Ground state of 8 particles with the Riesz repulsion 1/r² in a hard-walled disc

8 identical classical particles are confined to the disc ρ ≤ 1 in 2 dimensions. Each of the 28 pairs adds v = 1/r², with r the straight-line distance. Enclose the lowest energy E₀ over all configurations.

Bounds are rounded outwards (lower ones down, upper ones up) after allowing for numerical error, which can move even a round value. Gaps come from the printed bounds.

The tangent in r² at r = 1.51 gives v ≥ 0.87715 − 0.19236r² (rounded outwards). All points lie in a ball of squared radius 1, so Σ_pairs r² ≤ 64, and E₀ ≥ 12.24. A regular 8-gon at ρ = 1 has the distances 0.765, 1.414, 1.848, 2. Unrounded, they give v = 1.70711, 0.500000, 0.292893, 0.250000, so E₀ ≤ 21.0001.

The best of 600 numerical descents (7 mirror lines), with its particles grouped by ρ, and with distances and energies from the unrounded positions:
particles | ρ | azimuths φ (°) | nearest r | Σv within
1 | 0 | – | 1 | 0
7 | 1 | 0 51 103 154 206 257 309 | 0.868 | 14.0000
Pairs between rows add 7.0000. The total, verified and rounded up, gives E₀ ≤ 21.0001.

Let K(x, x′) = Σ_m K_m(ρ, ρ′) cos m(φ − φ′). If each K_m is a positive semidefinite form in a few functions of ρ, then Σ_ij K, with i = j included, is a sum of squares. Subtracting it and sharing the one-body terms among the pairs gives E₀ ≥ 28 min [v − 2K(x, x′) + W(x) + W(x′)] with W = −K(x, x)/7. With functions adapted to the trial configuration above, a semidefinite program picks K at sampled positions, and the minimum is then bounded rigorously on small cells that cover all positions. Its dual, the relaxed optimum, is a pair distribution that no configuration need have. The table gives its (uncertified) particle count and mean ρ in zones cut midway between the rows above, omitting zones with under 0.01 and merging neighbours whose means nearly coincide. Gaps are relative to 8a|v′(a)| = 21.2, with a = 0.868 the median nearest distance.
functions for m = 0, 1, … | relaxed optimum | lower bound | gap | seconds
2 1 1 | 8 at 1 | 15.98 | 24% | 5.2
3 2 1 1 | 8 at 1 | 18.49 | 12% | 6.6
4 3 2 2 1 1 1 | 0.53 at ≈0, 7.47 at 1 | 20.9366 | 0.30% | 5.9
6 4 3 3 3 2 2 1 1 1 | 0.53 at ≈0, 7.47 at 1 | 20.9414 | 0.28% | 7.1
7 6 5 5 4 4 3 3 2 2 2 1 1 1 1 | 0.56 at ≈0, 7.44 at 1 | 20.9634 | 0.17% | 8.6

A harmonic costs nothing on a thin ring where its own sum vanishes. On the trial's largest row, the unrounded angles give Σ_ij cos m(φ − φ′) = 0, 0, 0, 0, 0, 0, 49, 0, 0, 0, 0, 0, 0, 49 for m = 1 to 14. Of the best kernel's gap of 0.0367 (with shares from unrounded values), 33% is the trial's Σ_ij K, led by m = 14 (33%). Passing from sampled positions to whole cells loses 4%, and the rest is pairs above the minimum.

The number n of particles with ρ < 0.5 is 1 in the trial and 0.56 in the best kernel's relaxed optimum. Once n is fixed, pairs with two, one or no particles there can have separate minima. For n = 1 a new kernel gives 7 × 0.8551014 + 21 × 0.7149114 ≥ 20.9988. One more kernel is made for n = 0 and one for n = 2 to 8 together (26 s in all), and each n takes the best bound from any kernel, the earlier ones included:
n | E, at least
0 | 20.9981
1 | 20.9988
2 | 23.8421
3 | 26.4793
4 to 8 | 28.6910
Bounds above 21.0001 rule out all but n = 0 and 1 for a ground state. In all, 20.9981 ≤ E₀ ≤ 21.0001, a gap of 0.0094% against the tangent's 41%.